Zero-range trimers of one atom each of ⁸⁷Rb, ⁵³Cr and ⁴⁰K

One atom each of ⁸⁷Rb, ⁵³Cr and ⁴⁰K are at rest in the continuum, with orbital angular momentum L = 0. Units are such that ħ²/2m = 40/87, 40/53 and 1. The ⁸⁷Rb–⁵³Cr, ⁸⁷Rb–⁴⁰K and ⁵³Cr–⁴⁰K pairs have zero-range s-wave forces, which act only while the third particle's wave number q is below Λ = 1. The scattering length is a₁ = −30, −200, −1000, ∞, 5000, 100 or 20 for the first, with a₂ = −10 and a₃ = 200. Enclose the trimers' energies E = −B.

Bounds and ranges are rounded outwards (lower ends down, upper ends up), with λ and each entry of Schur's maximum rounded up. Percentage excesses come from the printed bounds.

Counting levels. Below the dimer threshold, the number of levels under −B equals the number of eigenvalues above 1 of the Skorniakov–Ter-Martirosian kernel K(q, q′) on 0 < q < Λ (Birman–Schwinger). With k = ħ²/2m, a pair ij and its spectator l have kinetic energy κp² + νq², where κ = kᵢ + kⱼ and ν = kₗ + kᵢkⱼ/κ, and d(q) is the pair's inverse scattering amplitude. Passing a particle k from a pair κ to a pair κ′ contributes w/(π sin φ) times the Legendre function Q₀(z) = artanh(1/z), where sin φ = k/√(κκ′) and w counts the exchanges:
⁸⁷Rb–⁵³Cr has κ ≈ 1.214 and ν = 9/7, so d₁(q) = √(1.059q² + 0.8234B) − 1/a₁;
⁸⁷Rb–⁴⁰K has κ = 127/87 and ν ≈ 1.070, so d₂(q) = √(0.7328q² + (87/127)B) − 1/a₂;
⁵³Cr–⁴⁰K has κ = 93/53 and ν ≈ 0.8899, so d₃(q) = √(0.5071q² + (53/93)B) − 1/a₃;
w = 1 and sin φ ≈ 0.3453 give K₁₂ ≈ 0.9218 Q₀[((127/87)q² + 1.214q′² + B)/((80/87)qq′)]/√(d₁(q) d₂(q′));
w = 1 and sin φ ≈ 0.5170 give K₁₃ ≈ 0.6157 Q₀[((93/53)q² + 1.214q′² + B)/((80/53)qq′)]/√(d₁(q) d₃(q′));
w = 1 and sin φ ≈ 0.6248 give K₂₃ ≈ 0.5094 Q₀[((93/53)q² + (127/87)q′² + B)/(2qq′)]/√(d₂(q) d₃(q′)).
K is symmetric, and its other blocks vanish. These decimals are rounded, and everything is calculated from the unrounded κ, ν and sin φ.

Scale invariance. At B = 1/a = 0 and without the cut-off, each block multiplies q^(is − 1/2) by 2w sinh(φs)/[s sin 2φ cosh(πs/2)], with q measured in units of √κ. At s = 0 these form the matrix [0, 1.0879, 1.2278; 1.0879, 0, 1.3834; 1.2278, 1.3834, 0], whose top eigenvalue is at most λ = 2.471. It falls to 1 at s₀ ∈ [1.02647, 1.02648], so when every a is infinite there is an Efimov tower, with energy ratios tending to exp(2π/s₀) ≈ 455.4. Since Q₀ is positive and falls as B grows, Schur's test rules out levels below −B if d(q) ≥ λq√(ν/κ) for all q < Λ. Take a₁ = 100, where the threshold is at B ≈ 0.0001214. The worst q is Λ, so B ≤ max of κ(λΛ√(ν/κ) + 1/a)² − νΛ², that is of 6.63, 4.86 and 4.58.

Sharper tests. A trace of K² or K⁴ below 1 also excludes levels. For two-sided bounds, K is interpolated at n Gauss points on each of about 6 panels (more at shallower depths). Analyticity bounds the error in the Hilbert–Schmidt norm by a δ ∝ 3⁻ⁿ, and no eigenvalue moves by more. For the lowest level:
test | B ≥ | B ≤ | its excess over the best lower bound | time
Schur's test | – | 6.63 | 17646% | <0.01 s
tr K² < 1 | – | 0.0914 | 145% | 0.1 s
tr K⁴ < 1 | – | 0.0440 | 18% | 0.1 s
n = 7, δ ≈ 0.074 | 0.013 | 0.059 | 58% | 0.3 s
n = 10, δ ≈ 0.0028 | 0.0367 | 0.0381 | 2.0% | 0.2 s
n = 14, δ ≈ 3.4×10⁻⁵ | 0.037353 | 0.037370 | 0.023% | 0.3 s
n = 19, δ ≈ 1.4×10⁻⁷ | 0.03736146 | 0.03736163 | 0.00046% | 0.4 s
At that level K's largest eigenvalues in size are about 1.000, −0.578, −0.422, 0.212 and −0.127; all but the 1 are slack in the traces. The leading eigenvector is 32% ⁸⁷Rb–⁵³Cr, 31% ⁸⁷Rb–⁴⁰K and 37% ⁵³Cr–⁴⁰K. As the depth below threshold shrinks, the three highest eigenvalues rise (uncertified; the trace runs over all, unrounded):
depth | first | second | third | tr K²
4 | 0.0613 | 0.00039 | 3.5×10⁻⁶ | 0.005669
0.4 | 0.4381 | 0.0312 | 0.00256 | 0.2912
0.04 | 0.9855 | 0.2045 | 0.0426 | 1.535
0.004 | 1.349 | 0.4640 | 0.1500 | 3.134
0.0004 | 1.550 | 0.7098 | 0.2938 | 4.649
4×10⁻⁶ | 1.724 | 1.006 | 0.4825 | 6.897
4×10⁻⁸ | 1.753 | 1.051 | 0.5067 | 7.316

The spectrum, with n = 19 (14 for the last column) and up to five levels. Depths are measured from the threshold.
a₁ | threshold B | depths of the levels | any other is shallower than
−30 | 4.387×10⁻⁵ | [0.03128, 0.03129] | 4×10⁻⁹
−200 | 4.387×10⁻⁵ | [0.03510, 0.03511] | 4×10⁻⁹
−1000 | 4.387×10⁻⁵ | [0.03568, 0.03569] | 4×10⁻⁹
∞ | 4.387×10⁻⁵ | [0.03582, 0.03583]; [1.597×10⁻⁷, 1.598×10⁻⁷] | 4×10⁻⁹
5000 | 4.387×10⁻⁵ | [0.03585, 0.03586]; [2.822×10⁻⁷, 2.823×10⁻⁷] | 4×10⁻⁹
100 | 0.0001214 | [0.03724, 0.03725]; [5.099×10⁻⁶, 5.100×10⁻⁶] | 1×10⁻⁸
20 | 0.003036 | [0.04094, 0.04095] | 3×10⁻⁷